Ground state of 25 particles with the inverse-cube repulsion 1/r³ on an oblate spheroid

25 identical classical particles lie on the spheroid ρ² + (z/0.5)² = 1 (ρ is the distance from the z axis). Each of the 300 pairs adds v = 1/r³, with r the straight-line distance. Enclose the lowest energy E₀ over all configurations.

Bounds are rounded outwards (lower ones down, upper ones up). Gaps come from the printed bounds.

The tangent in r² at r = 1.44 gives v ≥ 0.83724 − 0.24226r² (rounded outwards). All points lie in a ball of squared radius 1, so Σ_pairs r² ≤ 625, and E₀ ≥ 99. A regular 25-gon at ρ = 1 has the distances 0.251, 0.497, 0.736, 0.964, 1.176, 1.369, 1.541, 1.689, 1.81, 1.902, 1.965, 1.996. Unrounded, they give v = 63.5, 8.13, 2.51, 1.12, 0.616, 0.390, 0.273, 0.208, 0.169, 0.145, 0.132, 0.126, so E₀ ≤ 1933.

The best of 600 numerical descents (point group Cs), with its particles grouped by place on the meridian, and with distances and energies from the unrounded positions:
particles | ρ | z | azimuths φ (°) | nearest r | Σv within
1 | 0.012 | 0.5 | 0 | 0.633 | 0
6 | 0.63 | 0.388 | 31 93 151 209 267 329 | 0.57 to 0.58 | 30.04
11 | 0.99 to 1 | −0.07 to 0.07 | 0 32 64 96 129 163 197 231 264 296 328 | 0.56 to 0.57 | 74.87
6 | 0.63 | −0.388 | 0 62 123 180 237 298 | 0.57 to 0.58 | 30.04
1 | 0.012 | −0.5 | 0 | 0.631 | 0
Pairs between rows add 22.68 (1 with 2), 7.98 (1 with 3), 4.64 (1 with 4), 1.00 (1 with 5), 96.37 (2 with 3), 31.38 (2 with 4), 4.64 (2 with 5), 96.37 (3 with 4), 7.98 (3 with 5), 22.68 (4 with 5). The total, verified and rounded up, gives E₀ ≤ 430.7.

Let K(x, x′) = Σ_m K_m(s, s′) cos m(φ − φ′), s being the place on the meridian. If each K_m is a positive semidefinite form in a few functions of s, then Σ_ij K, with i = j included, is a sum of squares. Subtracting it and sharing the one-body terms among the pairs gives E₀ ≥ 300 min [v − 2K(x, x′) + W(x) + W(x′)] with W = −K(x, x)/24. With functions adapted to the trial configuration above, a semidefinite program picks K at sampled positions, and the minimum is then bounded rigorously on small cells that cover all positions. Its dual, the relaxed optimum, is a pair distribution that no configuration need have. The table gives its (uncertified) particle count and mean z in zones cut midway between the rows above. Gaps are relative to 25a|v′(a)| = 405, with a = 0.570 the median nearest distance.
functions for m = 0, 1, … | relaxed optimum | lower bound | gap | seconds
4 3 1 1 | 2.7 at 0.5, 0.12 at 0.38, 19.43 at ≈0, 0.12 at −0.37, 2.63 at −0.5 | 263 | 41% | 6.7
6 4 3 2 1 1 | 0.16 at 0.49, 5.09 at 0.43, 14.48 at ≈0, 5.14 at −0.43, 0.13 at −0.49 | 364.6 | 16% | 7.7
8 6 5 4 3 3 2 1 1 | 0.89 at 0.49, 6.08 at 0.39, 11.08 at ≈0, 6.05 at −0.39, 0.9 at −0.49 | 423.5 | 1.8% | 9.6
11 9 8 7 6 5 4 4 3 2 1 1 1 | 1 at 0.5, 6.02 at 0.39, 10.96 at ≈0, 6.02 at −0.39, 1 at −0.5 | 428.4 | 0.57% | 18
13 12 10 9 9 8 7 6 5 5 4 3 2 2 1 1 | 0.99 at 0.5, 5.9 at 0.39, 11.21 at ≈0, 5.9 at −0.39, 1 at −0.5 | 428.8 | 0.47% | 31

A harmonic costs nothing on a thin ring where its own sum vanishes. On the trial's largest row, the unrounded angles give Σ_ij cos m(φ − φ′) = 0.04, 0.0004, 5×10⁻⁸, 8×10⁻⁸, 2×10⁻⁸, 6×10⁻⁹, 2×10⁻⁶, 0.0006, 0.06, 3.41, 112.48, 5.11, 0.01, 7×10⁻⁵ for m = 1 to 14. Of the best kernel's gap of 1.9 (with shares from unrounded values), 24% is the trial's Σ_ij K, led by m = 5 (8%), m = 6 (7%) and m = 1 (4%). Passing from sampled positions to whole cells loses 42%, and the rest is pairs above the minimum.

The number n of particles with |z| < 0.5 cos(3π/32) ≈ 0.478 is 23 in the trial and 23.01 in the best kernel's relaxed optimum. Once n is fixed, pairs with two, one or no particles there can have separate minima. For n = 23 a new kernel gives 253 × 1.4297 + 46 × 1.4305 + 1 × 1.4393 ≥ 428.9. One more kernel is made for n = 0 to 22 together and one for n = 24 to 25 together (118 s in all), and each n takes the best bound from any kernel, the earlier ones included:
n | E, at least
0 to 20 | 436.6
21 | 434.0
22 | 431.2
23 | 428.9
24 | 430.0
25 | 431.8
Bounds above 430.7 rule out all but n = 23 and 24 for a ground state. In all, 428.9 ≤ E₀ ≤ 430.7, a gap of 0.44% against the tangent's 82%.